The hyperfine ground state of a colour centre with 8 nuclei

A spin 1, S₁, has H = Σ A S₁·I (model values, MHz) with 1 × ¹⁴N (I = 1, A = 10), 1 × ¹³C (I = 1/2, A = 4) and 6 × ¹³C (I = 1/2, A = 3). Bound the lowest energy E₀.

Bounds are rounded outwards (lower ones down, upper ones up), term by term in the sums for δ. Errors come from the printed bounds.

E₀ is at least the sum of the minima of H's parts, and for spins a ≤ b a dot product lies between −a(b+1) and ab. Nucleus by nucleus, E₀ ≥ −10×1×(1 + 1) − 4×(1/2)×(1 + 1) − 6×3×(1/2)×(1 + 1) = −42.

Call the groups' total spins S₂ to S₄. A star of bonds has no sign problem, so by Perron–Frobenius the ground state has each at its largest size, K = 1 for S₂, 1/2 for S₃ and 6×1/2 = 3 for S₄. Lieb–Mattis gives its total spin, S = |1 + 1/2 + 3 − 1| = 7/2. The collinear state gives E₀ ≤ −1×(10×1 + 4×1/2 + 3×3) = −21, and group by group E₀ ≥ −10×1×(1 + 1) − 4×(1/2)×(1 + 1) − 3×1×(3 + 1) = −36.

Slice the couplings into nested layers, each with one coupling to a sum of spins S(…):
  6 S₁·S₂ ≥ −6×1×(1 + 1) = −12
  S₁·S(2,3) ≥ −1×1×(3/2 + 1) = −2.5
  3 S₁·S(2,3,4) ≥ −3×1×(9/2 + 1) = −16.5
So E₀ ≥ −31.

Split S₁ into 2 spins 1/2, and minimize each alone. For spin 1/2 and A > 0 the ground state has every group up and the central spin down, mixed with single flip-flops. Its energy is −ΣAK/2 − δ, where the secular equation reads δ = Σ A²K/(2ΣAK + 2δ − A). Here 2ΣAK = 42 and A²K = 10²×1 = 100, 4²×1/2 = 8, 3²×3 = 27. The right side falls with δ, so upper and lower bounds alternate, starting from half the largest A:
  δ ≤ 5 gives δ ≥ 100/42 + 8/48 + 27/49 ≥ 2.38 + 0.166 + 0.551 = 3.097
  δ ≥ 3.097 gives δ ≤ 100/38.194 + 8/44.194 + 27/45.194 ≤ 2.619 + 0.182 + 0.598 = 3.399
  δ ≤ 3.399 gives δ ≥ 100/38.798 + 8/44.798 + 27/45.798 ≥ 2.5774 + 0.1785 + 0.5895 = 3.3454
  δ ≥ 3.3454 gives δ ≤ 100/38.6908 + 8/44.6908 + 27/45.6908 ≤ 2.5846 + 0.1791 + 0.591 = 3.3547
So E₀ ≥ −2×(42/4 + 3.3547) = −27.7094.

From above, couple spins of sizes a and b to c (a ⊗ b → c), step by step. In a coupled state Sᵢ acts as gᵢS(X) (projection theorem), with g = 1 at first. Joining X to Y adds the energy G times the product S(X)·S(Y), where G = Σ A gᵢgⱼ over the bonds between them:
  Align S(2,3,4) to 9/2: g = 1/9 for spin 1/2, 2/9 for spin 1 and 2/3 for spin 3.
  S₁ with S(2,3,4), 1 ⊗ 9/2 → 7/2: product (15.75 − 2 − 24.75)/2 = −5.5, G = 10×(2/9) + 4×(1/9) + 3×(2/3) = 14/3, energy −77/3.
So E₀ ≤ −77/3, with S = 7/2.

Diagonalizing 9 states certifies −27.320 ≤ E₀ ≤ −27.319 MHz. Measured from the upper end, and relative to the 6.319 that it gains below the collinear state, the errors are 232% for nuclei, 137% for groups, 58% for layers, 6.2% for δ and 26% for the coupled state. At total Sᶻ = 7/2, ⟨Sᶻ⟩ ≈ −0.699 for S₁, 0.785 for S₂, 0.480 for S₃ and 2.934 for S₄.